Levels of the smeared Cornell potential for charmonium, bounded by its classical partition function

In the continuum in three dimensions, H = −0.625∇² + V(r), in GeV and GeV⁻¹, for two quarks of mass 1.6, with V(r) = −0.6 erf(0.5r)/r + 0.18r. Bound the lowest level E for ℓ = 0, 1, 2, 7, 8, 9 and 10, from integrals of the Boltzmann factor e^(−tV). Errors, in brackets, are relative to the kinetic energy.

Bounds are rounded outwards (lower ones down, upper ones up). Errors come from the printed numbers, unless stated otherwise.

Dividing out r^ℓ makes each of these levels a ground state in D = 3 + 2ℓ dimensions. There the classical partition function is Z = cJ/(0.625t)^(D/2), with J = ∫r^(D−1) e^(−tV) dr and c = 2^(1−D)/Γ(D/2). Golden–Thompson gives e^(−tE) ≤ Z for every t (Symanzik's bound). One can instead bound the kinetic energy by the density's entropy (log-Sobolev), and then use Gibbs' variational principle. That raises the bound to E ≥ (D ln(e/2) − ln Z)/t, which is exact for an oscillator. For comparison, Hardy's inequality gives E ≥ min[V + 0.15625(D − 2)²/r²]. From above, ψ = e^(−tV/2) has the energy ⟨V⟩ + 0.15625t²⟨V′²⟩, where V′ = 0.18 + 0.6 erf(0.5r)/r² − 0.6e^(−0.25r²)/(√π r). Integrals are enclosed in interval arithmetic, and errors are measured from the middle of a validated node count's interval.

For ℓ = 0, D = 3, c = 1/(2√π) and 0.3974 < E < 0.3975, with a kinetic energy near 0.252.
- Hardy's inequality gives the minimum of V + 0.15625/r², at r ≈ 1.1, so E ≥ 0.019 (150%).
- Symanzik, at t = 7.4: J ≈ 5.643 and ln Z ≈ −1.832, so E ≥ 0.247 (60%).
- Log-Sobolev, at t = 6.1: J ≈ 6.3397, so tE is at least about 0.9206 + 1.4261, and E ≥ 0.384 (5.3%). Numerically, Gibbs' step causes 82% of the unrounded error.
- The trial state, at t = 5.8: ⟨V⟩ ≈ 0.1688 and ⟨V′²⟩ ≈ 0.0531993, so E ≤ 0.449 (20%).

The log-Sobolev bound in the other sectors:
ℓ | c | t | J | ln Z | lower
1 | 1/(12√π) | 7.2 | 25.081 | −3.5954 | 0.712 (4.3%)
2 | 1/(120√π) | 8.2 | 165.14 | −5.9725 | 0.990 (3.5%)
7 | 1/(518918400√π) | 11.6 | 1.96110×10⁸ | −18.38395 | 2.0345 (1.2%)
8 | 1/(17643225600√π) | 12 | 6.87335×10⁹ | −20.65664 | 2.2072 (1.0%)
9 | 1/(670442572800√π) | 12.5 | 2.31951×10¹¹ | −23.21889 | 2.3730 (0.91%)
10 | 1/(28158588057600√π) | 13 | 8.44587×10¹² | −25.86842 | 2.5327 (0.82%)

The other two lower bounds, the trial state's upper bound, and the true level with its uncertified kinetic energy:
ℓ | Hardy | Symanzik | trial state | E between | ⟨T⟩
1 | 0.445 (80%) | 0.517 (60%) | 0.785 (16%) | 0.7273 and 0.7274 | 0.353
2 | 0.774 (54%) | 0.749 (59%) | 1.063 (13%) | 1.0051 and 1.0052 | 0.432
7 | 1.890 (21%) | 1.623 (57%) | 2.077 (4.6%) | 2.04330 and 2.04331 | 0.735
8 | 2.069 (19%) | 1.766 (57%) | 2.247 (4.0%) | 2.21541 and 2.21542 | 0.788
9 | 2.239 (17%) | 1.904 (57%) | 2.409 (3.4%) | 2.38063 and 2.38064 | 0.840
10 | 2.404 (15%) | 2.036 (57%) | 2.568 (3.1%) | 2.53998 and 2.53999 | 0.890

Hardy beats Symanzik for ℓ = 2, 7, 8, 9 and 10, but never beats log-Sobolev here.